Cutting a C₂₁H₁₅ radical with four hexagons into fragments: lower bounds in the extended Hubbard model

The molecule is C₂₁H₁₅, with the SMILES [CH2]c1ccc(-c2c3ccccc3cc3ccccc23)cc1. Its 21 carbons, numbered in that order, have one π orbital each, and the 24 bonds are 1–2–…–19, 20–21, 2–21, 5–20, 6–19, 7–12 and 14–19. The Hamiltonian is H = −t Σ hᵢⱼ + U Σ nᵢ↑nᵢ↓ + V Σ (nᵢ − 1)(nⱼ − 1), where hᵢⱼ = Σσ (c†ᵢσ cⱼσ + h.c.) hops along a bond. Here t = 1, U = 12 and V = 1.5 on the bonds, so energies are in units of t.

We bound E₀, the lowest energy of this finite lattice model with 21 π electrons, using interacting pieces of at most six atoms.

Bounds are rounded outwards (lower ones down, upper ones up). Gaps and percentages come from the printed numbers.

From above, the best determinant found gives −4.506 and a matrix-product state of bond dimension 300 gives E₀ ≤ −5.846, with a hopping energy of −11.3. For a lower bound, put xᵢ = nᵢ − 1 and qᵢ = xᵢ²/2. Since Σxᵢ = 0, the on-site terms equal 12Σqᵢ. If H is cut into pieces, E₀ is at least the sum of their lowest eigenvalues, each taken over all electron numbers N and spins S (Anderson's bound).

Start with the bonds. Each term is shared equally among those of the 24 pieces that contain it. Like pieces share a row.

piece | how many | N, S | energy ≥
−h₁₂ + 12q₁ + 4q₂ + (3/2)x₁x₂ | 1 | 2, 0 | −0.5661
−h₂₃ + 4q₂ + 6q₃ + (3/2)x₂x₃ | 10 | 2, 0 | −0.9076
−h₃₄ + 6(q₃ + q₄) + (3/2)x₃x₄ | 8 | 2, 0 | −0.7604
−h₅₆ + 4(q₅ + q₆) + (3/2)x₅x₆ | 5 | 2, 0 | −1.1085

So E₀ ≥ −0.5661 − 10×0.9076 − 8×0.7604 − 5×1.1085 = −21.2678. The pieces' ground states disagree: ⟨q₂⟩ is 0.037 in {1, 2} but 0.085 in {2, 21} (the symmetry-averaged trial state has 0.030). Moving a little of a term to the piece where it contributes the higher energy raises the sum.

The next table tunes the shares, then adds a free-electron piece that spans the whole graph (its minimum is −Σ|one-electron levels|), and then lets overlapping pieces trade terms Sᵢ·Sⱼ, xᵢxⱼ and longer hops that cancel in the sum. A piece that lies inside a larger one is dropped. A linking piece is a bond that those rings miss, with its neighbours if that makes at most six.

pieces | how many | atoms in each | equal | tuned | free piece | trades | gap/hopping energy | seconds
bonds | 24 | 2 | −21.27 | −20.80 | −19.03 | −19.03 | 117% | 0.6
stars (an atom and its neighbours) | 20 | 3–4 | −10.66 | −7.38 | −7.38 | −7.34 | 13% | 1.9
connected triples | 34 | 3 | −12.07 | −9.08 | −9.08 | −9.05 | 28% | 5.2
hexagons with linking pieces | 6 | 4–6 | −8.40 | −7.27 | −7.27 | −7.18 | 12% | 18
connected sets of four | 55 | 4 | −11.21 | −7.04 | −7.04 | −6.81 | 8.5% | 34
bonds with all their neighbours | 23 | 4–6 | −9.76 | −6.66 | −6.66 | −6.49 | 5.7% | 36

For the bonds with all their neighbours, the three steps remove 79%, 0% and 4% of the equal shares' gap. The connected sets of four end above the hexagons with linking pieces, although the latter have up to six atoms.

Here is a whole certificate on the hexagons with linking pieces, with the shares from the column “tuned” rounded. Copies are images under the symmetries of H. A piece's slack is its mean in the symmetry-averaged trial state less its bound.

piece | copies | N, S | energy ≥ | slack
−h₁₂ − 0.6(h₂₃ + h₂,₂₁) + 12q₁ + 12.3q₂ + 0.4(q₃ + q₂₁) + 1.5x₁x₂ + 0.4(x₂x₃ + x₂x₂₁) | 1 | 4, 1 | −0.594 | 0.059
−0.4(h₂₃ + h₂,₂₁) − (h₃₄ + h₂₀,₂₁) − 0.8(h₄₅ + h₅,₂₀) − 0.3q₂ + 11.6(q₃ + q₂₁) + 11.7(q₄ + q₂₀) + 1.8q₅ + 1.1(x₂x₃ + x₂x₂₁) + 1.5(x₃x₄ + x₂₀x₂₁) − 0.6(x₄x₅ + x₅x₂₀) | 1 | 5, 1/2 or 7, 1/2 | −1.273 | 0.128
−0.2(h₄₅ + h₅,₂₀) − h₅₆ − 0.7(h₆₇ + h₆,₁₉) + 0.3(q₄ + q₂₀) + 10.2q₅ + 12.3q₆ + 1.7(q₇ + q₁₉) + 2.1(x₄x₅ + x₅x₂₀ + x₆x₇ + x₆x₁₉) + 1.5x₅x₆ | 1 | 6, 0 | −0.858 | 0.255
−0.3(h₆₇ + h₆,₁₉) − 0.2(h₇,₁₂ + h₁₄,₁₉) − (h₁₂,₁₃ + h₁₃,₁₄) − 0.3q₆ + 3.5(q₇ + q₁₉) + 5.6(q₁₂ + q₁₄) + 12q₁₃ − 0.6(x₆x₇ + x₆x₁₉) + 2.4(x₇x₁₂ + x₁₄x₁₉) + 1.5(x₁₂x₁₃ + x₁₃x₁₄) | 1 | 5, 1/2 or 7, 1/2 | −1.104 | 0.405
−(h₇₈ + h₈₉ + h₉,₁₀ + h₁₀,₁₁ + h₁₁,₁₂) − 0.8h₇,₁₂ + 6.8q₇ + 12(q₈ + q₉ + q₁₀ + q₁₁) + 6.4q₁₂ + 1.5(x₇x₈ + x₈x₉ + x₉x₁₀ + x₁₀x₁₁ + x₁₁x₁₂) − 0.9x₇x₁₂ | 2 | 6, 0 | −1.741 | 0.309

So E₀ ≥ −0.594 − 1.273 − 0.858 − 1.104 − 2×1.741 = −7.311. The slacks of all copies add up to 1.465, which is this certificate's gap, and 42% of that lies in the piece on {7, 8, 9, 10, 11, 12} and its image. The best entry in the table of all the cuts gives −6.49 ≤ E₀ ≤ −5.846.